Boundary terms in a cluster bound for the t–J model on the NbO net at n = 1/2

Spin-½ electrons move on an infinite three-dimensional lattice with sites A, B and C in each cell, and the operators c are projected so that no site is doubly occupied. Each cell's bonds, with the far end's cell offset in brackets, are B–A(1,0,0), C–A(1,0,0), A–B(0,1,0), C–B(0,1,0), A–C(0,0,1), B–C(0,0,1). Each site has four bonds.

  H = Σ_bonds [−t T_ij + J(S_i·S_j − (1/4) n_i n_j)],

with T_ij = Σ_σ (c†_iσ c_jσ + h.c.), n_i = n_i↑ + n_i↓ and S_i the spin at i. Here t = 1 and J = 1. There are n = 1/2 electrons per site, or 3/2 per cell, and e is the ground-state energy per site.

Take the cluster A000 B000 C001 B010 B011, with sites numbered 1 to 5 in that order. Sites are named by position, so B100 is site B of cell (1,0,0). Which equalities between the means of equivalent operators raise its lower bound on e most, starting from equal weights?

Bounds are rounded outwards (lower ones down, upper ones up). Gaps and percentages come from the printed numbers.

Averaging a ground state over the lattice's symmetries keeps its energy and gives equivalent terms equal means. All sites are equivalent. So if a cluster operator h has the same total coefficient, for each type of term, as one cell of H − μ Σ n_i, then 3e − 1.5μ = ⟨h⟩, which is at least the lowest level λ of h over all sectors of particle number and Sᶻ. Each bound has its own best μ, and a cluster's means refer to a mixture of the lowest states of h with the right density. The cluster has the bonds 13 14 23 35. Equal weights give
  h = −1.5(T_13 + T_14 + T_23 + T_35) + 1.5(S_1·S_3 + S_1·S_4 + S_2·S_3 + S_3·S_5) − 0.375(n_1 n_3 + n_1 n_4 + n_2 n_3 + n_3 n_5) − μ[0.6(n_1 + n_2 + n_3 + n_4 + n_5)],
and e ≥ −1.5976 at μ ≈ −0.83. The largest sector has 30 states. Some of the means that should agree are (uncertified)
  T_13 0.465, T_14 0.795, T_23 0.639;
  S_1·S_3 −0.154, S_1·S_4 −0.051, S_2·S_3 −0.128;
  n_1 n_3 0.315, n_1 n_4 0.103, n_2 n_3 0.184;
  n_1 0.567, n_2 0.431, n_3 0.618, n_4 0.453.

Upper bounds come from trial states. Uncorrelated sites, filled at random, have energy −0.125. A Fermi sea with one fixed spin direction on each site (a net spin of 0.25 per site) gives e ≤ −0.8739. Separate rods holding 13/18 of the bonds, in matrix-product states of bond dimension 120, give e ≤ −0.9109. A gap is the distance from a lower bound to −0.9109, relative to the energy −0.125 + 0.9109 = 0.7859 gained over the uncorrelated sites.

If operators F and G are equivalent in the lattice, a multiple of F − G may be added to h, and the best one forces ⟨F⟩ = ⟨G⟩. Below, operators are averaged over the permutations generated by (2 5). We write S_ij = ½ c†_i σ c_j + h.c. (σ being the Pauli matrices). For the five types of operator whose means disagree most, among simple ones on up to three orbitals, imposing just the most violated relation gives
  T_14 − T_13, with mean 0.330: e ≥ −1.5722;
  n_3 T_14 − n_2 T_13, with mean 0.294: e ≥ −1.5594;
  n_1 n_3 − n_1 n_4, with mean 0.212: e ≥ −1.5704;
  n_3 − n_2, with mean 0.187: e ≥ −1.5721;
  S_4·S_13 − S_3·S_14, with mean 0.104: e ≥ −1.5819.
Each step below makes such trials and keeps the best, reoptimizing all coefficients. An arrow is a translation, and ~ another symmetry.
step | F | G | their sites | ⟨F⟩, ⟨G⟩ before | both after | lower bound | its rise as a share of the starting gap
1 | n_3 T_14 | n_2 T_13 | C001 A000 B010 ~ B000 A000 C001 | 0.508, 0.214 | 0.317 | −1.5594 | 5.6%
2 | n_3 T_12 | n_1 T_34 | C001 A000 B000 ~ A000 C001 B010 | 0.244, 0.091 | 0.186 | −1.5489 | 1.5%
3 | n_1 | n_4 | A000 ~ B010 | 0.581, 0.427 | 0.526 | −1.5411 | 1.1%
4 | S_1·S_3 | S_1·S_4 | A000 C001 ~ A000 B010 | −0.092, −0.147 | −0.098 | −1.5337 | 1.1%
5 | T_14 | T_23 | A000 B010 ~ B000 C001 | 0.646, 0.601 | 0.606 | −1.5316 | 0.3%
6 | n_3 n_4 | n_1 n_2 | C001 B010 ~ A000 B000 | 0.234, 0.200 | 0.207 | −1.5274 | 0.6%
7 | S_2·S_34 | S_4·S_12 | B000 C001 B010 ~ B010 A000 B000 | −0.067, −0.083 | −0.074 | −1.5264 | 0.1%
8 | S_1·S_24 | S_3·S_24 | A000 B000 B010 ~ C001 B000 B010 | −0.103, −0.133 | −0.114 | −1.5231 | 0.5%
9 | S_1·S_2 | S_3·S_4 | A000 B000 ~ C001 B010 | −0.056, −0.067 | −0.061 | −1.5221 | 0.1%
10 | T_14 | T_13 | A000 B010 ~ A000 C001 | 0.610, 0.591 | 0.604 | −1.5216 | 0.1%
11 | n_4 T_13 | n_2 T_13 | B010 A000 C001 ~ B000 A000 C001 | 0.301, 0.294 | 0.295 | −1.5214 | 0.03%
12 | n_3 | n_4 | C001 ~ B010 | 0.502, 0.499 | 0.500 | −1.5213 | 0.01%

At step 4 the largest mismatch, 0.063 between n_1 and n_2, would have gained 0.0017, against 0.0074 for the one kept. Steps 1, 2, 6, 7, 8, 9 and 11 bring in operators that h did not contain. Rounded to three decimals, the final certificate, at μ = −0.974, adds to h
  0.264(n_3 T_14 − n_2 T_13) + 1.338(n_3 T_12 − n_1 T_34) + 1.135(n_1 − n_4) + 1.326(S_1·S_3 − S_1·S_4) + 0.338(T_14 − T_23) + 0.594(n_3 n_4 − n_1 n_2) + 1.193(S_2·S_34 − S_4·S_12) + 0.775(S_1·S_24 − S_3·S_24) + 0.626(S_1·S_2 − S_3·S_4) + 0.409(T_14 − T_13) + 0.523(n_4 T_13 − n_2 T_13) + 0.237(n_3 − n_4).
With 0, 1, 2, … electrons the lowest levels are about 0.00, −2.21, −3.103, −3.103, −3.103, −1.20. The proved minimum gives e ≥ [−3.1032 − 0.974 × 1.5]/3 = −1.5214. A separate certificate, not shown, has less rounded coefficients, and its own minimum over all particle numbers gives −1.5213.

Optimizing the weights of H's terms imposes 9 relations and gives −1.5344. Whole families add to that:
family | more relations | lower bound | share of that gap closed
+ S_k·S_ij | 7 | −1.5233 | 1.8%
+ n_k T_ij | 7 | −1.5263 | 1.3%
+ T_ij | 1 | −1.5276 | 1.1%
+ n_k S_i·S_j | 7 | −1.5286 | 0.9%
+ n_i n_j | 1 | −1.5288 | 0.9%
+ n_k n_i n_j | 2 | −1.5310 | 0.5%
+ S_i·S_j | 1 | −1.5330 | 0.2%
+ the families on up to two orbitals together | 3 | −1.5267 | 1.2%
+ the families on up to three orbitals together | 26 | −1.5190 | 2.5%
The single families' largest mismatches at the optimized weights are S_2·S_34 −0.059 against S_4·S_12 −0.076; n_4 T_12 0.229 against n_2 T_34 0.206; T_12 0.458 against T_34 0.422; n_2 S_1·S_4 −0.032 against n_4 S_2·S_3 −0.044; n_3 n_4 0.229 against n_1 n_2 0.210; n_2 n_3 n_4 0.067 against n_1 n_2 n_4 0.055; S_1·S_2 −0.062 against S_3·S_4 −0.073.
The last row took 0.3 s from a warm start, and the twelve chosen relations reach 97% of its gain over their starting point.

The gap 0.6081 of the best bound splits among the terms of H by the difference of their uncertified means:
term | coefficient per site | mean in the bound | in the best trial state | part of the gap
T_ij | −2 | 0.601 | 0.353 | 0.496
S_i·S_j | 2 | −0.111 | −0.048 | 0.126
n_i n_j | −0.5 | 0.187 | 0.215 | −0.014

Result: −1.5190 ≤ e ≤ −0.9109, a gap of 77%. The lower bound comes from adding the families on up to three orbitals together, by a separate certificate that is not shown. The best mean-field energy found, −0.8739, is too high by 0.0370 to 0.6451.